An electron and a repulsive charge in a spherical cavity: hypervirial bounds

In effective atomic units, H = −½∇² + 1/r acts in the 3D continuum region r < 6, with ψ = 0 at r = 6. Use moments of the density to locate E, the second level with ℓ = 0, and its force on the wall at r = R = 6, meaning −∂E/∂R at fixed potential. Levels are counted within that sector.

Bounds, including intermediate ones, are rounded outwards (lower ones down, upper ones up). Gaps come from the printed numbers.

With r = 6x and e = 72E, u = r × (radial function) obeys −u″ + Qu = eu, where Q = 12/x. Let ∫u² dx = 1 and w = u′(1)². For g(0) = 0, the commutator with g∂ + ∂g gives ⟨Dg⟩ = g(1)w, where Dg = ½g‴ + 2(e − Q)g′ − Q′g. So
  g = x: w = 2e − 12⟨1/x⟩
  g = x²: w = 4e⟨x⟩ − 36
  g = x³: w = 6e⟨x²⟩ + 3 − 60⟨x⟩
  g = x⁴: w = 8e⟨x³⟩ + 12⟨x⟩ − 84⟨x²⟩
  g = x⁵: w = 10e⟨x⁴⟩ + 30⟨x²⟩ − 108⟨x³⟩
  g = x⁶: w = 12e⟨x⁵⟩ + 60⟨x³⟩ − 132⟨x⁴⟩
  g = x⁷: w = 14e⟨x⁶⟩ + 105⟨x⁴⟩ − 156⟨x⁵⟩
  g = x⁸: w = 16e⟨x⁷⟩ + 168⟨x⁵⟩ − 180⟨x⁶⟩
If Dg > 0 inside and g(1) ≤ 0, the two sides have opposite signs, so no level has that e. Dg is linear in e, so checking two energies excludes all between. The windows below are placed knowing the levels, from local-energy bounds.

g = −2x² + 15x³ − 127x⁴ + 451x⁵ − 706x⁶ + 503x⁷ − 134x⁸ has g(1) = 0 and
  x·Dg = e(−8x² + 90x³ − 1016x⁴ + 4510x⁵ − 8472x⁶ + 7042x⁷ − 2144x⁸) + 117x − 2424x² + 24198x³ − 91068x⁴ + 146007x⁵ − 100980x⁶ + 24120x⁷.
At e = 44 that is 117x − 2776x² + 28158x³ − 135772x⁴ + 344447x⁵ − 473748x⁶ + 333968x⁷ − 94336x⁸, which stays above 0.74x on 0 < x < 1, coming closest near x = 0.46.
At e = 52 that is 117x − 2840x² + 28878x³ − 143900x⁴ + 380527x⁵ − 541524x⁶ + 390304x⁷ − 111488x⁸, which stays above 0.7x on 0 < x < 1, coming closest near x = 0.77.
This excludes 44 ≤ e ≤ 52.

g = −2x² + 14x³ − 107x⁴ + 270x⁵ + 127x⁶ − 1461x⁷ + 2283x⁸ − 1482x⁹ + 358x¹⁰ has g(1) = 0 and
  x·Dg = e(−8x² + 84x³ − 856x⁴ + 2700x⁵ + 1524x⁶ − 20454x⁷ + 36528x⁸ − 26676x⁹ + 7160x¹⁰) + 114x − 2124x² + 17088x³ − 21540x⁴ − 170169x⁵ + 611460x⁶ − 784404x⁷ + 431208x⁸ − 81624x⁹.
At e = 56 that is 114x − 2572x² + 21792x³ − 69476x⁴ − 18969x⁵ + 696804x⁶ − 1929828x⁷ + 2476776x⁸ − 1575480x⁹ + 400960x¹⁰, which stays above x on 0 < x < 1, coming closest near x = 0.39.
At e = 61 that is 114x − 2612x² + 22212x³ − 73756x⁴ − 5469x⁵ + 704424x⁶ − 2032098x⁷ + 2659416x⁸ − 1708860x⁹ + 436760x¹⁰, which stays above 0.54x on 0 < x < 1, coming closest near x = 0.75.
This excludes 56 ≤ e ≤ 61.

Local-energy bounds show that the second level is the only one between e = 61 and 101, with the next Δ ≈ 55.2 higher. For each degree of g, linear programs extend chains of excluded windows inwards from those two values until the steps become small, each aimed part of the way to the known level and checked exactly. On what is left, any g with g(1) = 1 puts w between the extremes of Dg.
degree | new windows | e ≥ | e ≤ | gap/Δ | w ≥ | w ≤ | seconds
4 | 0 | 61 | 101 | 0.72 | – | – | 0.04
6 | 0 | 61 | 101 | 0.72 | – | – | 0.06
8 | 0 | 61 | 101 | 0.72 | – | – | 0.08
10 | 2 | 64 | 101 | 0.67 | – | – | 0.1
12 | 13 | 67.5 | 74.1 | 0.12 | 81 | 118 | 0.5
14 | 14 | 70.9 | 73.2 | 0.042 | 103 | 117 | 0.6
16 | 13 | 71.8 | 73.0 | 0.022 | 109.3 | 115.9 | 0.7
The best of these give 0.997 ≤ E ≤ 1.014, and the force w/(2R³) = w/432 lies between 0.253 and 0.269.

The eigenfunction has e ≈ 73.0, ⟨1/x⟩ ≈ 2.522, ⟨x⟩ ≈ 0.5196 and ⟨x²⟩ ≈ 0.3286 (uncertified), so the first relation reads w ≈ 146.0 − 30.3 ≈ 116.